Relaxation rate of a kinetically constrained three-state chain

In equilibrium the sites of an infinite chain independently hold 0, 1 or 2, with probabilities 1/3, 1/3 and 1/3. Site i is redrawn at rate 1 in the surroundings 0·1, 2·1, 2·2 and at rate 2 in the surroundings 0·0, 1·0, 1·1 (the dot is site i), and is frozen otherwise. Bound the generator's gap Δ.

All bounds are rounded outwards (lower ones down, upper ones up). The percentage width comes from the printed bounds.

Minus the generator is H = Σhᵢ, where hᵢ = g(1 − average over site i), and the rate g depends on the context, which is written with a dot for that site. A site with 1 on its right is always mobile, so that string can spread to free any site, and only constants are invariant.

On 2 free sites (in parentheses) between fixed ones, the slowest blocks of H are
0(00,01,10,11,20,21,22)2: [[4,0,−2,0,−2,0,0], [0,2,0,−1,0,−1,0], [−2,0,4,0,−2,0,0], [0,−1,0,2,0,−1,0], [−2,0,−2,0,6,−1,−1], [0,−1,0,−1,−1,4,−1], [0,0,0,0,−1,−1,2]]/3, characteristic polynomial x(x − 1)(x − 2)(27x⁴ − 135x³ + 207x² − 105x + 14), eigenvalues 0, 0.207, 0.607, 1, 1.60, …
1(00,01,10,11,20,21,22)2: [[4,0,−2,0,−2,0,0], [0,4,0,−2,0,−2,0], [−2,0,4,0,−2,0,0], [0,−2,0,4,0,−2,0], [−2,0,−2,0,6,−1,−1], [0,−2,0,−2,−1,6,−1], [0,0,0,0,−1,−1,2]]/3, characteristic polynomial x(3x − 2)(x − 2)²(3x − 7)(3x² − 9x + 2), eigenvalues 0, (9 − √57)/6, 2/3, 2 (×2), 7/3, …
2(01,02,11,12,20,21,22)2: [[2,0,−1,0,0,−1,0], [0,2,0,−1,0,0,−1], [−1,0,2,0,0,−1,0], [0,−1,0,2,0,0,−1], [0,0,0,0,2,−1,−1], [−1,0,−1,0,−1,4,−1], [0,−1,0,−1,−1,−1,4]]/3, characteristic polynomial x(x − 1)²(3x² − 6x + 1)(9x² − 18x + 7), eigenvalues 0, (3 − √6)/3, (3 − √2)/3, 1 (×2), (3 + √2)/3, …

Upper bounds. A test function Σₓe^(ikx)uₓ gives Δ ≤ f/S, its Dirichlet form over its variance, per site. Below, [w] is 1 where the string w occurs and 0 elsewhere. For u = [22] at k = π, f sums probability × rate × |change|² over one direction of each move that contributes: 2(2→0)1 1/27 × 1/3 × 1; 2(2→1)1 1/27 × 1/3 × 1. S is the Fourier sum of the covariances at all distances. The best few distinct bounds from each length of string, with k the best multiple of π/2 or π/3 for each u:
u | mean | covariance at distance 0, 1, … | k | S | f | Δ ≤
[0] | 1/3 | 2/9 | 0 | 2/9 | 2/9 | 1
[02] | 1/9 | 8/81, −1/81 | π | 10/81 | 8/81 | 4/5
[22] | 1/9 | 8/81, 2/81 | π | 4/81 | 2/81 | 1/2
[022] | 1/27 | 26/729, −1/729, −1/729 | π | 26/729 | 16/729 | 8/13
[222] | 1/27 | 26/729, 8/729, 2/729 | π | 14/729 | 16/729 | 8/7
Optimizing u on 1, 2, 3, 4, 5 sites (2, 6, 18, 54, 162 parameters, 0.2 s) gives Δ ≤ 1, 0.347, 0.210, 0.182, 0.172 at k = 0, π, π, π, π.

Lower bounds. Let εₘ be the least nonzero level of m consecutive terms with the worst fixed boundary. Terms more than 1 apart commute, so their products are ≥ 0, and ‖h‖ ≤ 2. Squaring the block and adding its translates, as Knabe did, then gives Δ ≥ (mεₘ − 2)/(m − 1), which no length below makes positive. More flexibly, a semidefinite program makes Σᵢⱼhᵢhⱼ/(m − |i − j|) − γΣhᵢ/m + Y⊗1 − 1⊗Y ≥ 0 on the block, where Y acts on the excited states of m − 1 terms, within each class of strings that they connect. Over all translates Y cancels and only distant products are missing, so H² ≥ γH and Δ ≥ γ.
m | largest matrix | εₘ ≥ | that boundary | unknowns in Y | γ | seconds
2 | 9 | 0.1835 | 2…2 | 18 | fails (≈ −0.46) | 0.04
3 | 27 | 0.0320 | 0…2 | 255 | fails (≈ −0.14) | 0.2
4 | 81 | 0.0390 | 0…2 | 2934 | 0.0109 | 7
5 | 243 | 0.0397 | 0…0 | – | not run | 0.3

What mattered at m = 4. Each version of that inequality is limited by a worst block state (uncertified), whose products at distance 0, 1, … add up to about the best γ, in units of its energy. With Y = 0 it has 4, 26, 48, 22% of its energy on successive terms, whereas Y forces equal shares.
version | % of its energy in the leading contexts | products by distance | γ
Y = 0 | 2·2: 50, 2·1: 22, 1·0: 9, 1·1: 7, the rest: 12 | 1.226, −1.568, 0.019, 0.002 | none
no products beyond distance 1 | 2·2: 63, 2·1: 15, 0·0: 8, 1·0: 8, the rest: 6 | 1.173, −1.301 | none
full | 2·2: 74, 2·1: 10, 0·0: 7, 1·0: 7, the rest: 2 | 1.1457, −1.2056, 0.0579, 0.0129 | 0.0109

So 0.0109 ≤ Δ ≤ 0.172, a width of 94% of the upper bound.